An image state above a dielectric film

A film of thickness d = 20 and permittivity 2 lies on a substrate of permittivity 6, so v = (1/12)/z + (1/9)Σ (−1/6)ⁿ⁻¹/(z + 20n) over n ≥ 1. In atomic units H = −½ d²/dz² + V on the continuum z > 0, with a hard wall at 0 and V = −v. Enclose E, the second level.

Bounds are rounded outwards (lower ones down, upper ones up), and coefficients so as to raise the parabola. Gaps and percentages come from the printed numbers.

Near 0, v ≈ (1/12)/z + 0.005138, and far out v ≈ (5/28)/z − (80/49)/z². Since V ≥ −(5/28)/z, the Coulomb level with one node, n = 2, gives E ≥ −(5/28)²/(2·2²) = −25/6272. V is concave in z², so it lies below the parabola −0.002904 + 0.0000001387z² that touches at z = 81. Its frequency is ω = √0.0000002774, so E ≤ −0.002904 + 3.5ω ≤ −0.00106.

Some values, each from the unrounded v:
z | z·v | V | parabola
2 | 0.0926 | −0.0463 | −0.00290
5 | 0.104 | −0.0207 | −0.00290
10 | 0.117 | −0.0117 | −0.00289
30 | 0.143 | −0.00477 | −0.00278
40 | 0.149 | −0.00373 | −0.00268
50 | 0.154 | −0.00307 | −0.00256
80 | 0.161 | −0.00202 | −0.00202
100 | 0.164 | −0.00164 | −0.00152
300 | 0.173 | −5.78e-4 | 0.00958

Temple's E ≥ ⟨H⟩ − variance/(ρ − ⟨H⟩) needs a floor ρ under all but two levels. Counting nodes in a staircase below V gives ρ = −0.00121.

Lehmann's and Ritz's bounds from z (1 + (α − 1/12)z)exp(−αz), with a geometric sequence of α chosen afresh in each row. The moments (uncertified) are Ritz's, and the variance is that of the mixture with the highest Temple bound. Gaps are relative to the binding at the best upper bound.
functions | first α | ratio | ⟨z⟩ | ⟨v⟩ | variance | lower | upper | gap/binding | seconds, given the α
2 | 0.064 | 1.3 | 53.2 | 0.00387 | 4.5e-9 | −0.0022639 | −0.0022595 | 0.0019 | 0.02
3 | 0.064 | 1.3 | 52.3 | 0.00398 | 8.2e-11 | −0.002260841 | −0.002260781 | 2.7e-5 | 0.02
4 | 0.05 | 1.3 | 52.2 | 0.00399 | 5.7e-11 | −0.002260839 | −0.002260825 | 6.2e-6 | 0.02
6 | 0.05 | 1.3 | 52.2 | 0.00399 | 2.0e-13 | −0.002260827459 | −0.002260827435 | 1.1e-8 | 0.03

So −0.002260827459 ≤ E ≤ −0.002260827435. Half of the variance comes from z < 8.2 with two functions, and from z < 120 with 6. Relative to the binding energy, the earlier lower bound falls short of the best upper one by 76% (Coulomb). The state is bound by about 61.5 meV, 2.8 nm above the wall on average.

Some low levels:
level | parabola | lower | upper
1 | −0.00385 | −0.0063961 | −0.0063960
2 | −0.00106 | −0.0022609 | −0.0022608
3 | −0.000477 | −0.0011789 | −0.0011788
4 | −0.000268 | −0.0007258 | −0.0007257
The first two levels' upper bounds give binding energies in the ratio 2.8, against 4 for 1/z.